Two-dimensional H at 0.4 bohr from a hard wall, in an electric field of 20: bounding the electron's mean position along the axis from both sides by a moment bootstrap

An electron moves in the xz plane at distance r from a nucleus of charge 1 fixed at the origin. An electric field of 20 is parallel to z. A hard wall confines it to z ≥ −0.4. E is the ground-state energy. In atomic units
  H = −∇²/2 + V, with V = 20z − 1/r.
Take it as known from a trial state that E ≤ 1.42377. The trial state's other means are not bounds, however. The task is to bound the electron's mean position along the axis in the exact state, without a basis set.

The configurations are |z| ≤ r with z ≥ −0.4. The lowest state is unique and has no nodes, so it is a function of r and z. With Δ = ∇²,
  |∇r|² = 1, |∇z|² = 1, ∇r·∇z = z/r, Δr = 1/r, Δz = 0.
The quantity to bound is the mean of O = z. In the trial state, which comes from a large variational calculation, this mean is about 0.025 (computed).

Let ψ be the lowest state, ⟨X⟩ the mean of X with weight |ψ|², and g = ∇ ln ψ. For any function f, ⟨f(H − E)⟩ = 0, which after integrating by parts reads
  ⟨f|g|²/2 + f(V − E) − Δf/4⟩ = 0.
For any vector field Y, integrating by parts gives
  ⟨Y·g + div Y/2⟩ = 0,
where div(h∇v) = ∇h·∇v + hΔv. Here Y and ∇f must stay bounded near the charges, have no jumps, and grow at most like a power, so that no boundary term is left. The bootstrap keeps a few of these identities, forgets that they come from a wave function, and allows any probability distribution of the configuration and of g that satisfies them. The bound is the most extreme mean of any allowed distribution. An identity that this distribution already satisfies can't improve it alone. One that it violates may not either, if other distributions tie with it. To prove a bound, add the identities with multipliers, so that f and Y become sums. Completing the square in g gives
  ⟨f(V − E) − Δf/4 + div Y/2 − |Y|²/(2f)⟩ ≤ 0, provided that f ≥ 0.
As f ≥ 0, this stays true with E raised to 1.42377. Call the function in these brackets U. Then if O + U ≥ C everywhere, ⟨O⟩ ≥ C, and if O − U ≤ C everywhere, ⟨O⟩ ≤ C. “Proved” means that this was verified rigorously for all configurations by Bernstein subdivision. Proved bounds are rounded outwards. Limits are for ε → 0⁺, and a vanishing probability can still add to a mean that is large there. The distributions are rounded, so they meet even the kept identities only to within about 3% of their terms.

Each round scans a list of 27 simple identities (26 for the upper bound) for single additions, taking each f with its matching Y. It also looks for groups, by adding all the identities up to some degree and, if they gain, dropping the least useful in turn. It sets aside additions that gain too little, are numerically doubtful, or would bring more than 6 new identities or 14 in all. Of the rest it keeps the one with the largest estimate of ln(old gap/new gap)/(n + 1), even if another has a better bound. Here n is the number of identities added, and the gap is to the trial state's mean of O. Any other additions shown are picked afterwards, and only if their bounds are worse and don't nearly tie. The tests on the distributions also come afterwards, and play no part in the choice.

First the lower bound. Start with (1) and (2):
  (1) f = 1: ⟨|g|²⟩/2 + 20⟨z⟩ − ⟨1/r⟩ − E = 0.
  (2) Y = ∇r: ⟨∇r·g⟩ + ⟨1/r⟩/2 = 0.
These alone give nothing beyond the range of O itself (computed).

Round 1. Some of the candidate identities:
  (3) Y = ∇z: ⟨∇z·g⟩ = 0.
  (4) f = z: ⟨z|g|²⟩/2 + 20⟨z²⟩ − ⟨z/r⟩ − E⟨z⟩ = 0.
  (5) f = z³: ⟨z³|g|²⟩/2 − 3⟨z⟩/2 − ⟨z³/r⟩ + 20⟨z⁴⟩ − E⟨z³⟩ = 0.
  (6) f = rz: ⟨rz|g|²⟩/2 − 3⟨z/r⟩/4 − ⟨z⟩ + 20⟨rz²⟩ − E⟨rz⟩ = 0.
  (7) Y = rz∇r: ⟨rz∇r·g⟩ + 3⟨z⟩/2 = 0.
Adding identities to those kept so far would give (computed):
  (3): no gain (meaning under about 1% of what is left to gain)
  (4) and (5): ⟨O⟩ ≥ −0.19
  (6) and (7): no gain
Keep (4) and (5). Leaving one of them out would give, for example (computed):
  (4) alone: no gain
  (5) alone: no gain
With f = 0.0172 − 0.094z + 0.8z³ and Y = 0.04∇r, ⟨O⟩ ≥ −0.2 is proved.

Round 2. Some of the candidate identities:
  (8) Y = z²∇r: ⟨z²∇r·g⟩ + 3⟨z²/r⟩/2 = 0.
  (9) Y = z²∇z: ⟨z²∇z·g⟩ + ⟨z⟩ = 0.
  (10) Y = z∇r: ⟨z∇r·g⟩ + ⟨z/r⟩ = 0.
  (11) f = r: ⟨r|g|²⟩/2 − ⟨1/r⟩/4 − 1 + 20⟨rz⟩ − E⟨r⟩ = 0.
  (12) Y = r∇r: ⟨r∇r·g⟩ + 1 = 0.
Adding identities to those kept so far would give (computed):
  (8): no gain
  (3): ⟨O⟩ ≥ −0.185
  (9): ⟨O⟩ ≥ −0.188
  (3) and (9): ⟨O⟩ ≥ −0.150
  (10): ⟨O⟩ ≥ −0.176
  (11) and (12): no gain
Keep (3) and (9). With f = 0.0203 − 0.072z + 0.7z³ and Y = 0.041∇r + (0.03 − 0.23z²)∇z, ⟨O⟩ ≥ −0.154 is proved.
One more round was tried, but did not end in a better proved bound.

Now the upper bound. Start with (1) and (2).
With f = 0.05 and Y = 0.1∇r, ⟨O⟩ ≤ 0.172 is proved.
The allowed distribution with the largest ⟨O⟩ is about this one (computed), which no wave function has:
  probability 0.46 at r = 0.2, z = 0.2 (along +z), with g = −2∇r
  probability 0.4 at r = 0.4, z = 0.2 (at 60° to +z), with g = −2∇r
  probability 0.14 at r = 0.2, z = 0 (at 90° to +z), with g = −2∇r

Round 1. Some of the candidate identities, tested on this distribution with E = 1.42377:
  (3) as above.
    Here the left side is −1.32.
  (4) as above.
    Here the left side is 0.344 + 0.688 − 0.660 − 0.245 ≈ 0.127.
  (13) f = z²: ⟨z²|g|²⟩/2 − 1/2 − ⟨z²/r⟩ + 20⟨z³⟩ − E⟨z²⟩ = 0.
    Here the left side is 0.069 − 0.500 − 0.132 + 0.138 − 0.049 ≈ −0.474.
  (9) as above.
    Here the left side is −0.053 + 0.172 ≈ 0.119.
  (11) as above.
    Here the left side is 0.56 − 1.00 − 1.00 + 1.01 − 0.40 ≈ −0.83.
  (12) as above.
    Here the left side is −0.56 + 1.00 ≈ 0.44.
  (10) as above.
    Here the left side is −0.344 + 0.660 ≈ 0.316.
Adding identities to those kept so far would give (computed):
  (3), (4), (9) and (13): ⟨O⟩ ≤ 0.108
  (3): no gain
  (11) and (12): no gain
  (4) and (10): ⟨O⟩ ≤ 0.147
Keep (3), (4), (9) and (13). Leaving one of them out would give, for example (computed):
  (3), (9) and (13) alone: ⟨O⟩ ≤ 0.167
  (3), (4) and (13) alone: ⟨O⟩ ≤ 0.152
With f = 0.0213 + 0.042z + 0.031z² and Y = 0.044∇r + (0.46z² − 0.027)∇z, ⟨O⟩ ≤ 0.109 is proved.
One more round was tried, but did not end in a better proved bound.

Together, −0.154 ≤ ⟨O⟩ ≤ 0.109.